The first electron miniband of a nonpolar ZnO/MgZnO superlattice with five layers in 6.7 nm

At zero in-plane momentum, an electron's envelope u(z) has H = −(d/dz) p (d/dz) + V, with p = (38.1/m) meV nm² for a relative mass m. These model layers repeat without end:

layer | material | d (nm) | V (meV) | m
1 | Mg0.3Zn0.7O | 1.2 | 420 | 0.3
2 | ZnO | 1.5 | 0 | 0.24
3 | Mg0.1Zn0.9O | 1.5 | 140 | 0.26
4 | Mg0.3Zn0.7O | 0.5 | 420 | 0.3
5 | ZnO | 2 | 0 | 0.24

Enclose miniband 1 for all Bloch vectors, in meV.

All bounds are rounded outwards (lower ones down, upper ones up). Widths, gaps and percentages come from the printed bounds.

A free (Neumann) cut lets u jump, so it can only lower the levels. A hard (Dirichlet) one forces u = 0, and can only raise them. Neither leaves any dependence on the Bloch vector. Cutting all five interfaces leaves boxes with levels V + p(jπ/d)², from j = 0 if free and j = 1 if hard. Here p ≈ 127.0, 158.75, 146.54, 127.0, 158.75 and pπ²/d² ≈ 870.4, 696.4, 642.8, 5014, 391.7. Rounded outwards, the free levels start 0, 0 and the hard ones 392, 697.

Cutting through the middles of layers 1 and 4 leaves two wells.

between layers | lowest free levels ≥ | lowest hard levels ≤
1 and 4 | 113.8 | 153.9, 493.8
4 and 1 | 88.8, 404.5 | 194.8

Sorted, these put miniband 1 in [88.8, 153.9] and miniband 2 above 113.8, which doesn't separate them.

Each level is certified by a count. A layer's solution with end values u and w gives ⟨H − E⟩ = a(u² + w²) − 2buw, where q = √(|E − V|/p), a = pq cot qd and b = pq/sin qd (hyperbolic if E < V). Adding these forms gives an exact Schur complement, a cyclic matrix in which neighbouring interfaces couple by −b (the last by +b if u is antiperiodic). So the levels below E number Σ ⌊qd/π⌋, over layers with E > V, plus that matrix's negative pivots (Wittrick–Williams).

By Floquet theory the bottom of miniband 1 is the first periodic level. At E = 105, with p and q unrounded in the later columns:

layer | E − V | q | qd | a | b
1 | −315 | 1.5749 | 1.890 | 209.358 | 61.852
2 | 105 | 0.8133 | 1.220 | 47.257 | 137.484
3 | −35 | 0.4887 | 0.733 | 114.596 | 89.461
4 | −315 | 1.5749 | 0.787 | 304.450 | 229.532
5 | 105 | 0.8133 | 1.627 | −7.206 | 129.308

From the interface before layer 1, the diagonal is 202.152, 256.615, 161.853, 419.046, 297.244 and the corner entry −129.308. These rounded entries have pivots 202, 238, 82.3, 322, 0.49, of the same signs as the exact ones, so the count is 0 + 0 = 0 and the bottom is above 105.

The top of miniband 1 is the first antiperiodic level. At E = 123.7:

layer | E − V | q | qd | a | b
1 | −296.3 | 1.5274 | 1.833 | 204.17 | 63.68
2 | 123.7 | 0.8827 | 1.324 | 35.29 | 144.51
3 | −16.3 | 0.3335 | 0.500 | 105.71 | 93.73
4 | −296.3 | 1.5274 | 0.764 | 301.56 | 230.89
5 | 123.7 | 0.8827 | 1.765 | −27.63 | 142.83

From the interface before layer 1, the diagonal is 176.54, 239.46, 141.00, 407.27, 273.93 and the corner entry 142.83. These rounded entries have pivots 177, 216, 44.5, 210, −0.087, of the same signs as the exact ones, so the count is 0 + 1 = 1 and the top is below 123.7.

Bisecting on the same count gives the levels for each choice of cut:

cut at | bottom ≥ | top ≤ | excess over the last row's width | time
every interface | 0 | 392 | 2004% | –
every barrier | 88.8 | 153.9 | 249% | 0.2 s
middle of layer 1 only | 104.97 | 124.11 | 2.7% | 56 ms on average
middle of layer 2 only | 94.9 | 126.0 | 67% | –
middle of layer 3 only | 98.6 | 129.9 | 68% | –
middle of layer 4 only | 94.7 | 134.1 | 111% | –
middle of layer 5 only | 103.8 | 131.1 | 47% | –
no cut | 105.06 | 123.69 | – | 29 ms

The free cut in layer 4 loses about 10 at the bottom. Adding γu² just after it and subtracting γu² just before it changes nothing in the uncut crystal, but makes the bound 102.06 at γ = 31, 105.06 at γ = 62 and 88.98 at γ = 120 meV nm. These γ are chosen from the uncut crystal's edge state, as about half, once and twice its p(du/dz)/u ≈ 62.2 there.

With no cut, the bottom is also at most 105.07 and the top at least 123.68, so the width lies in [18.61, 18.63]. Miniband 2 starts in [134.41, 134.42], so the gap above lies in [10.72, 10.74].